A sum of squares for the XY model in a field on an infinite chain with second-neighbour bonds

Each site has a spin ½ with Pauli matrices X, Y, Z, and a string is a product of these. H is the sum of h over all shifts of the site numbers. Enclose the ground-state energy per site, e₀, for
  (a) h = −3X₁X₂ − 3X₁X₃ + 2Y₁Y₂ − 3Y₁Y₃ − 2X₁
  (b) h = −X₁X₂ − X₁X₃ − 3Y₁Y₂ + 2Y₁Y₃ − X₁

Bounds are rounded outwards (lower ones down, upper ones up). Unless stated otherwise, percentages come from the rounded numbers as printed.

(a) Giving each term its own lowest eigenvalue, e₀ ≥ −13. The aim is to write the energy as a constant plus squares A†A, whose means cannot be negative. H is unchanged by shifts. Average the ground state over them, and write ≃ between operators that then have equal means. In A†A, two strings with real coefficients leave a cross term only if they commute, and a relative factor i reverses that. Take
  A₁ = 3X₁X₂ − Y₁Y₂ − 2Z₁Z₂ − 3X₁X₄
    A₁² = 23 + 6Z₁Z₂ + 12Y₁Y₂ − 18X₂X₄ − 4X₁X₂ ≃ 23 + 6Z₁Z₂ + 12Y₁Y₂ − 18X₁X₃ − 4X₁X₂
  A₂ = 6 − 3Y₁Y₃ − 2X₃X₄ − 3X₃ − Z₂Z₃
    A₂² = 59 − 36Y₁Y₃ − 24X₃X₄ − 36X₃ − 12Z₂Z₃ + 12X₄ ≃ 59 − 36Y₁Y₃ − 24X₁X₂ − 24X₁ − 12Z₁Z₂
Let W = 2A₁² + A₂², and compare it with the energy term by term:
operator | coefficient in W | in 12h
X₁X₂ | 2·(−4) − 24 = −32 | −36
X₁X₃ | 2·(−18) = −36 | −36
Y₁Y₂ | 2·12 = 24 | 24
Y₁Y₃ | −36 | −36
X₁ | −24 | −24
Z₁Z₂ | 2·6 − 12 = 0 | 0
1 | 2·23 + 59 = 105 | 0
So 12h ≃ W − 105 − 4X₁X₂. As ⟨W⟩ ≥ 0 and no string's mean exceeds 1 in size, e₀ ≥ (−105 − 4)/12 = −109/12 ≥ −9.0834.

For an upper bound, take the state with X₁ = X₂ = 1, repeated every two sites. Only products of the fixed strings have nonzero means, so ⟨X₁X₂⟩ = ⟨X₁X₃⟩ = ⟨X₂X₃⟩ = ⟨X₂X₄⟩ = 1, ⟨Y₁Y₂⟩ = ⟨Y₁Y₃⟩ = ⟨Y₂Y₃⟩ = ⟨Y₂Y₄⟩ = 0. The terms of h and of its shift by 1 give e₀ ≤ [−3 − 3 − 2 − 3 − 3 − 2]/2 = −8.

Hence −9.0834 ≤ e₀ ≤ −8, a gap of 14% of the trial energy's depth below the spectrum's mean (at 0). A ring of 12 sites gives −8.357 (uncertified). Of the unrounded lower bound's slack in that ring, in shares rounded to add up, the squares in turn hold 25%, 72%, and the leftover terms 3%.

(b) Term by term, e₀ ≥ −8. Average as before. Take
  A₁ = 9 + 6Y₁Y₃ − 3X₂X₃ − 6Y₂Y₃ − 4X₃ + iZ₁Y₂ − iZ₂Y₄ − 3iX₁Y₂Z₃ − iZ₂Y₃X₄ + 2Z₃Z₄
    A₁†A₁ = 194 + 108Y₁Y₃ − 54X₂X₃ − 108Y₂Y₃ − 72X₃ + 36Z₃Z₄ − 72Y₁Y₂ + 12X₁Y₂Y₃ − 36Z₂Z₃ + 24X₂ + 6Z₁Z₂X₃ + 6Y₂X₃Y₄ − 12X₂Y₃Y₄ − 36X₁X₃ − 12X₂X₄ − 12Z₂Z₃X₄ + 6X₁X₂X₃X₄ ≃ 194 + 108Y₁Y₃ − 54X₁X₂ − 180Y₁Y₂ − 48X₁ − 6Z₁Z₂X₃ + 6Y₁X₂Y₃ − 48X₁X₃ + 6X₁X₂X₃X₄
  A₂ = 3Y₃Y₄ + 4iY₂Z₃ − 2iZ₁Y₃ + 4iX₂Z₃Y₄ − 6Z₂Z₃
    A₂†A₂ = 81 − 24Y₂X₃Y₄ − 24X₂X₃ − 48X₂ + 24Z₁Z₂X₃ + 48Y₂Y₄ ≃ 81 − 24Y₁X₂Y₃ − 24X₁X₂ − 48X₁ + 24Z₁Z₂X₃ + 48Y₁Y₃
Let W = 4A₁†A₁ + A₂†A₂:
operator | in W | in 240h
X₁X₂ | 4·(−54) − 24 = −240 | −240
X₁X₃ | 4·(−48) = −192 | −240
Y₁Y₂ | 4·(−180) = −720 | −720
Y₁Y₃ | 4·108 + 48 = 480 | 480
X₁ | 4·(−48) − 48 = −240 | −240
Z₁Z₂X₃ | 4·(−6) + 24 = 0 | 0
Y₁X₂Y₃ | 4·6 − 24 = 0 | 0
X₁X₂X₃X₄ | 4·6 = 24 | 0
1 | 4·194 + 81 = 857 | 0
So 240h ≃ W − 857 − 48X₁X₃ − 24X₁X₂X₃X₄. Thus e₀ ≥ (−857 − 48 − 24)/240 = −929/240 ≥ −3.8709.

For an upper bound, start from the state with X₁ = X₂ = 1, repeated every two sites. With c = cos θ and s = sin θ, U = exp(iθG/2) has U†PU = cP + i·sPG if P anticommutes with G. Apply U, with all its repeats, in turn for
  G = Z₁Y₂, c₁ = 12/13, s₁ = −5/13
  G = Y₂Z₃, c₂ = 24/25, s₂ = −7/25
Only products of the fixed strings have nonzero means in the starting state, so ⟨X₁X₂⟩ = c₂² = 576/625, ⟨X₁X₃⟩ = ⟨X₂X₄⟩ = c₁²c₂² = 82944/105625, ⟨Y₁Y₂⟩ = −s₁c₂ = 24/65, ⟨Y₁Y₃⟩ = c₁s₁c₂s₂ = 2016/21125, ⟨X₁⟩ = ⟨X₂⟩ = c₁c₂ = 288/325, ⟨X₂X₃⟩ = c₁² = 144/169, ⟨Y₂Y₃⟩ = −c₁s₂ = 84/325, ⟨Y₂Y₄⟩ = 0. The terms of h and of its shift by 1 give e₀ ≤ [−576/625 − 82944/105625 − 3·(24/65) + 2·(2016/21125) − 288/325 − 144/169 − 82944/105625 − 3·(84/325) − 288/325]/2 ≤ −3.4043.

Hence −3.8709 ≤ e₀ ≤ −3.4043, a gap of 14% of the trial energy's depth below the spectrum's mean (at 0). A ring of 12 sites gives −3.560. The squares hold 73%, 12%, and the leftover terms 15%.